Ground-state energy of soft matter in 3 dimensions with the Hertzian repulsion max(0, 1 − r/3)^(5/2)

Identical classical particles lie in 3 dimensions at mean density 1, with the pair energy v(r) = max(0, 1 − r/3)^(5/2). They may coincide. Bound e₀, the infimum of the energy per particle e over all periodic configurations, with any cell and any number of particles in it.

Bounds are rounded outwards (lower ones down, upper ones up). Unless stated otherwise, gaps come from the printed bounds, and shares of the gap are rounded so that they add up.

Poisson summation gives, for any smooth and rapidly falling radial h,
e = [ĥ(0) − h(0)]/2 + ½ Σ n (v − h)(r) + ½ Σ m ĥ(k),
where n is the mean number of partners at distance r, m ≥ 0 is the Bragg intensity at |k| > 0 (1 for each reciprocal vector of a lattice), and transforms use exp(−2πik·x). The first term is Cohn and Kumar's bound if h ≤ v and ĥ ≥ 0. Numerically v̂(0) = 7.8336, and v̂ stays above −10⁻⁵ up to k = 4.

The best trial crystal from a wider scan, and four of its rivals, with each pair on a site costing v(0) = 1. Both v and e use the unrounded r, and e covers all shells, with the tail bounded.
crystal | per site | first three r (n) on other sites | v(r) | e, at most
ideal hcp | 1 | 1.122 (12), 1.587 (6), 1.833 (2) | 0.310, 0.152, 0.0944 | 3.52191
bcc | 1 | 1.091 (8), 1.26 (6), 1.782 (12) | 0.323, 0.256, 0.105 | 3.52210
A15 | 1 | 1 (1.5), 1.118 (6), 1.225 (6) | 0.363, 0.312, 0.269 | 3.52333
bcc | 2 | 1.375 (16), 1.587 (12), 2.245 (24) | 0.216, 0.152, 0.0318 | 3.665
ideal hcp | 2 | 1.414 (24), 2 (12), 2.309 (4) | 0.203, 0.0642, 0.0254 | 3.674

A certificate of degree 3. With x = 0.5πr² and y = πk²/0.5, the transform takes x, x², x³ times e⁻ˣ to 1.5 − y, 3.75 − 5y + y², 13.125 − 26.25y + 10.5y² − y³ times 0.5^(−3/2) e⁻ʸ. So
h = (0.906 − 0.31x + 0.519x² − 0.0376x³) e⁻ˣ has
ĥ = 0.5^(−3/2) (1.89375 − 1.298y + 0.1242y² + 0.0376y³) e⁻ʸ.
Interval arithmetic proves h ≤ v and ĥ ≥ 0. It's nearly tight at r = 0.26 (v = 0.7972, h = 0.7903), r = 3 (v = 0, h = −4.340×10⁻⁶) and k = 0.64 (ĥ = 0.0036). With ĥ(0) = 5.3563 it gives e₀ ≥ 2.2.

Higher degrees, verified in the same way, with the best of five widths. Gaps are relative to the correlation energy, 0.3949, by which the upper bound undercuts the 3.9168 of uncorrelated particles. The shells (uncertified) are the first with a weight over 0.001 in the relaxed optimum, the cheapest n, m ≥ 0 that obey Poisson's formula to that degree. No configuration need have them.
degree | x/πr² | r (n) | k (m) | lower bound | gap | seconds (for that width)
3 | 0.5 | 0.258 (5.76), 2.996 (1.42×10⁴) | 0.637 (15.3) | 2.30 | 309% | 0.06
7 | 0.5 | 0.999 (6.42), 1.47 (14.6), 2.066 (34.6) | 0.893 (2.57), 1.223 (9.63) | 3.4969 | 6.3% | 0.04
15 | 0.5 | 1.12 (12.2), 1.682 (4.55), 1.885 (24.3) | 0.879 (0.77), 1.18 (13.5) | 3.51361 | 2.1% | 0.1
27 | 0.8 | 1.118 (12.1), 1.702 (5.26), 1.866 (20.2) | 0.879 (0.8), 1.181 (13.5) | 3.51510 | 1.7% | 0.2
41 | 1 | 1.118 (12.1), 1.665 (3.26), 1.838 (19.7) | 0.879 (0.81), 1.181 (13.5) | 3.51515 | 1.7% | 0.4
So 3.51515 ≤ e₀ ≤ 3.52191.

The gap, from unrounded values, shell by shell in the best trial state:
shell | n or m | share of gap
r = 1.122 | 12 | under 0.1%
r = 1.587 | 6 | 0.1%
r = 1.833 | 2 | under 0.1%
k = 1.029 | 1.5 | 29.1%
k = 1.091 | 2 | 19.4%
k = 1.164 | 9 | 3.3%
Farther shells supply 48.1%.

The last h also proves e₀ ≥ 3.876296ρ − 0.361146 at every density ρ.